A Delsarte–Yudin test of the axes through a regular simplex with 22 vertices as a ground state of exp(−4r²) on ℝP²⁰

N = 22 undirected axes in ℝ²¹ act as classical particles. Two at an angle θ have the distance r = sin θ. The energy E sums exp(−4r²) over all 231 pairs, and E₀ is its minimum. The candidate is the axes through the vectors in ℝ²² with 1 entry 21 and 21 entries −1, normalized, in the hyperplane of zero sum.

Bounds are rounded outwards (lower ones down, upper ones up).

Each has squared length 462. Moving j of the positive entries, in C(1, j) C(21, j) ways, lowers the dot product by 484j, so the inner product of the unit vectors is 1 − (22/21)j. For axes these inner products are squared.

With t = cos²θ, a pair has f(t) = exp(4t − 4). The zonal polynomials of ℝP²⁰ are P₁ = (21t − 1)/20, P₂ = (575t² − 138t + 3)/440, P₃ = (1305t³ − 675t² + 75t − 1)/704, … Decimals are calculated from unrounded values, and then rounded.
t | partners n | f | P₁ | P₂ | P₃
1/441 | 21 | 0.018482523 | −1/21 | 1189/194481 | −0.0011838
So E/N = ½ Σ n f = 0.19406649. The candidate's structure factors S_k = 1 + Σ n P_k are S₁ = 0, S₂ = 10450/9261, S₃ = 442508/453789, so it's a 1-design. Any configuration's S_k are sums of squares, and for h = Σ c_k P_k,
2E/N = 22c₀ − h(1) + Σ n (f − h) + Σ_(k≥1) c_k S_k.
A bound needs h ≤ f and c₁, c₂, … ≥ 0.

Equality needs h to touch f at the candidate's value of t, tangentially. That takes degree 1, which the design's strength covers. At t = 1/441, f = 0.018482523 and f′ = 0.073930091, so the tangent is h = 0.021835361 + 0.070409611 P₁. The slack f − h = (t − 1/441)² f⁽²⁾(ξ)/2 is nonnegative, like every derivative of f.

Hence E₀/N ≥ (22c₀ − h(1))/2 ≈ (22 × 0.021835361 − 0.092244972)/2. Both slack sums vanish exactly on the candidate, so it is a ground state, and 0.1940664 ≤ E₀/N ≤ 0.1940665. Newton's products have no negative coefficient on P₁, P₂, …, so the proof works for every f with nonnegative derivatives: the candidate is universally optimal in Cohn and Kumar's sense.